An acceptor in a cubic valence band

The Luttinger parameters are γ₁ = 1, γ₂ = 0.2 and γ₃ = 0.3. With spin-3/2 matrices J, in effective atomic units, H = 0.75p² − 0.2Σ_a p_a²J_a² − 0.3Σ_(a<b) p_ap_b(J_aJ_b + J_bJ_a) − 1/r. Enclose E, the lowest level with F_z = L_z + J_z ≡ 1/2 mod 4 and even parity, in the 3D continuum.

Bounds, including intermediate ones, are rounded outwards (lower ones down, upper ones up). Gaps and percentages come from the printed numbers.

The bands' inverse masses are 0.6 and 1.4 along [001], and 0.4 and 1.6 along [111]. The kinetic energy is ½p·Gp for a 12×12 matrix G, whose symmetric choice has eigenvalues −0.05208 (×4), 1.152 (×4), 1.5 (×2) and 2.3 (×2). The momenta commute, so 0.17iε_abc J_c + 0.13iε_abc J_c³ can be added to G_ab for free, which makes them 0.3957 (×4), 0.4080 (×4), 1.00125 (×2) and 3.39125 (×2).

The kinetic energy is at least 0.1975p², and the sector's lowest Coulomb level has n = 1, so E ≥ −1/(2·0.395·1²) ≥ −1.2659. From above, the trial function e^(−λr) with nℓ, m, spin = 1s, 0, 1/2 has ⟨H⟩ = 0.5λ² − λ, and λ = 1 gives E ≤ −0.5.

To prove E ≥ ε, show that H − ε has no negative eigenvalue. For a share t of the kinetic energy, write H − ε = [t(p² + λ²)/2 − 1/r] + W. The bracket is diagonal in the Sturmians, which are Coulomb functions with the common exponent λ and ⟨1/r⟩ = 1. Its entries are tλn − 1, with n = radial nodes + ℓ + 1, so only the first few are negative. W is a sum of squares ‖Xψ‖². Projecting each Xψ on a few Sturmians can only lower it, and leaves a finite matrix (Bazley–Fox).

Take t = 0.39, λ = 2 and ε = −0.7801, so that W = ½p·(G − 0.39)p + 0.0001. Drop the last term, which is positive. Let c₁ to c₈ be ψ's coefficients on (nℓ, m, spin) = (1s, 0, 1/2), (2s, 0, 1/2), (3s, 0, 1/2), (3d, 2, −3/2), (3d, 1, −1/2), (3d, 0, 1/2), (3d, −1, 3/2), (3d, −2, −3/2). The bracket is nonnegative on all others, and on these it gives
  −0.22c₁² + 0.56c₂² + 1.34c₃² + 1.34c₄² + 1.34c₅² + 1.34c₆² + 1.34c₇² + 1.34c₈².
Projected on n ≤ 2, the term in p·(G − t)p adds
  0.4575(c₁ − (√3/3)c₃ + 0.9465c₄ − (40√6/183)c₆ + (40√3/61)c₇ − (20√3/183)c₈)²
  + 1.094(c₄ − 0.7897c₅ + 0.5351c₆ − 0.4496c₇ + 0.07493c₈)²
  + 0.07844(c₅ − 1.835c₆ + 0.5691c₇ + 0.8252c₈)²
  + 0.1013(c₆ − 0.1029c₇ − 0.4158c₈)²
  + 0.01913(c₇ − 0.1809c₈)²
  + 0.02215(c₈)².
The sum has the diagonal 0.238, 0.560, 1.49, 2.84, 2.10, 2.15, 2.20, 1.46. Eliminating c₈ down to c₁ gives the pivots 1.46, 2.19, 1.96, 1.90, 2.46, 1.42, 0.560, 0.019. With no negative pivots, E ≥ −0.7801.

Now every square is projected on n ≤ N + 1 and ℓ ≤ max ℓ + 1. The upper bound is Rayleigh–Ritz's on n ≤ N, with its own λ, and both are checked in interval arithmetic.
N | max ℓ | functions | λ | t | lower | upper | gap/binding | seconds, given λ
1 | 0 | 1 | 2 | 0.38 | −0.761 | −0.50 | 0.39 | 0.1
2 | 1 | 2 | 1.9 | 0.39 | −0.744 | −0.50 | 0.36 | 0.09
3 | 2 | 8 | 1.9 | 0.38 | −0.698 | −0.663 | 0.052 | 0.1
5 | 4 | 29 | 1.9 | 0.37 | −0.6846 | −0.6737 | 0.016 | 0.1
7 | 5 | 59 | 1.9 | 0.37 | −0.6803 | −0.6759 | 0.0065 | 0.2
10 | 6 | 156 | 1.9 | 0.37 | −0.6782 | −0.67660 | 0.0024 | 0.3
14 | 7 | 268 | 1.9 | 0.37 | −0.67734 | −0.67673 | 9.0e-4 | 0.6
20 | 8 | 640 | 1.9 | 0.37 | −0.67699 | −0.67677 | 3.3e-4 | 3
The binding energy obeys 0.67677 ≤ −E ≤ 0.67699, and relative gaps use its lower end. The earlier lower bounds fall short of the best upper one by 87% (G's least eigenvalue) and 15% (the worked projection).

Keeping only the lowest angular momenta, at N = 14 and the same λ, with t searched afresh:
max ℓ | its weight in ψ at N = 20 (uncertified) | lower | upper
0 | 0.8732 | −0.709 | −0.49
2 | 0.1256 | −0.6785 | −0.6740
4 | 0.0012 | −0.67739 | −0.67642

The best Ritz function's moments (uncertified), with the first trial's in brackets, are ⟨1/r⟩ ≈ 1.35 (1.00), ⟨r⟩ ≈ 1.16 (1.50), ⟨p²⟩ ≈ 2.35 (1.00), ⟨J_z⟩ ≈ 0.474 (0.500) and ⟨J_z²⟩ ≈ 0.475 (0.250).

Other levels, bounded the same way:
sector | level | lower | upper | level − E ≥ | ≤
F_z ≡ 3/2 mod 4, even | 1 | −0.67721 | −0.67675 | −0.00044 | 0.00024
F_z ≡ 3/2 mod 4, odd | 1 | −0.24977 | −0.24974 | 0.42700 | 0.42725
F_z ≡ 1/2 mod 4, odd | 1 | −0.24977 | −0.24974 | 0.42700 | 0.42725

Varying a factor on γ₂ and γ₃:
factor | binding at least | at most
0.3 | 0.51161 | 0.51182
0.6 | 0.55048 | 0.55071
0.9 | 0.63282 | 0.63313
1 | 0.67677 | 0.67699